An interlayer exciton

The carriers' planes are d = 10 apart, so v = 1/√(r² + 100). In excitonic units the relative motion in the continuum plane has H = −½∇² + V, with V = −v. Enclose E, the lowest level with angular momentum m = 3.

Bounds are rounded outwards (lower ones down, upper ones up), and coefficients so as to lower each tangent and raise the parabola. Gaps and percentages come from the printed numbers.

On radial functions, with measure r dr, H = −½(d²/dr² + (1/r)d/dr) + 4.5/r² + V. Near 0, v ≈ 0.1 − 0.0005r², and far out v ≈ 1/r − 50/r³. Since V ≥ −1/r, the Coulomb level with no nodes, n = 7/2, gives E ≥ −1²/(2·3.5²) = −2/49. V is convex in 1/r, so it lies above its tangent at r = 18, −0.01146 − 0.668/r. Hence E ≥ −0.01146 − 0.668²/(2·3.5²) ≥ −0.02968. V is concave in r², so it lies below the parabola −0.0605 + 0.00003974r² that touches at r = 21. Its frequency is ω = √0.00007948, so E ≤ −0.0605 + 4ω ≤ −0.0248.

The positive function ψ = r³ (r + 5.2)^(1.196) exp(−0.2331r) has
  Hψ/ψ = V − 0.027167805 + 0.01085/r + 1.0837876/(r + 5.2) − 0.117208/(r + 5.2)².
Interval arithmetic shows that this exceeds −0.0288 everywhere, so by Barta's theorem E does too.
Some values, each from the unrounded v:
r | r·v | V | tangent | parabola | Hψ/ψ
0.6 | 0.0599 | −0.0998 | −1.12 | −0.0605 | 0.0745
2 | 0.196 | −0.0981 | −0.345 | −0.0603 | 0.0285
5 | 0.447 | −0.0894 | −0.145 | −0.0595 | −0.00931
10 | 0.707 | −0.0707 | −0.0783 | −0.0565 | −0.0260
20 | 0.894 | −0.0447 | −0.0449 | −0.0446 | −0.0285
30 | 0.949 | −0.0316 | −0.0337 | −0.0247 | −0.0277
50 | 0.981 | −0.0196 | −0.0248 | 0.0389 | −0.0270
100 | 0.995 | −0.00995 | −0.0181 | 0.337 | −0.0267

Temple's E ≥ ⟨H⟩ − variance/(ρ − ⟨H⟩) needs a floor ρ under all but one level of m = 3. The tangent at r = 26, with n = 9/2, gives −0.00463 − 0.8131²/(2·4.5²) ≥ −0.02096. That is used as ρ. The trial φ = r³ (1 + 0.21r)exp(−0.21r) has Hφ = r³ (0.1764 − 0.0046305r)exp(−0.21r) + Vφ, so ⟨H⟩ ≈ 0.01470 − 0.04261 = −0.02791, the first term being kinetic, with variance 1.98e-6. Subtracting 1.98e-6/0.00695 gives E ≥ −0.02820.

Lehmann's and Ritz's bounds from r³ (1 + αr)exp(−αr), with a geometric sequence of α chosen afresh in each row. The moments (uncertified) are Ritz's, and the variance is that of the mixture with the highest Temple bound. Gaps are relative to the binding at the best upper bound.
functions | first α | ratio | ⟨r⟩ | ⟨v⟩ | variance | lower | upper | gap/binding | seconds, given the α
1 | 0.21 | – | 22.9 | 0.0426 | 2.0e-6 | −0.02820 | −0.02790 | 0.011 | 0.005
2 | 0.24 | 1.3 | 21.1 | 0.0451 | 8.2e-9 | −0.02807573 | −0.02807475 | 3.5e-5 | 0.006
3 | 0.24 | 1.2 | 21.1 | 0.0452 | 2.4e-9 | −0.02807524 | −0.02807490 | 1.2e-5 | 0.008
5 | 0.2 | 1.2 | 21.1 | 0.0452 | 5.9e-10 | −0.028074987 | −0.028074914 | 2.6e-6 | 0.01
8 | 0.2 | 1.2 | 21.1 | 0.0452 | 2.5e-13 | −0.028074918738 | −0.028074918708 | 1.1e-9 | 0.01

So −0.028074918738 ≤ E ≤ −0.028074918708. Half of the variance comes from r < 20 with one function, and from r < 52 with 8. Relative to the binding energy, the earlier lower bounds fall short of the best upper one by 45% (Coulomb), 5.7% (tangent) and 2.6% (Barta).

Varying d:
d | tangent | parabola | lower | upper
3.5 | −0.03813 | −0.0298 | −0.037075 | −0.037073
7 | −0.03334 | −0.0271 | −0.031777 | −0.031776
10 | −0.02968 | −0.0248 | −0.028075 | −0.028074
14 | −0.02575 | −0.02209 | −0.024275 | −0.024274
28 | −0.01759 | −0.01577 | −0.016607 | −0.016606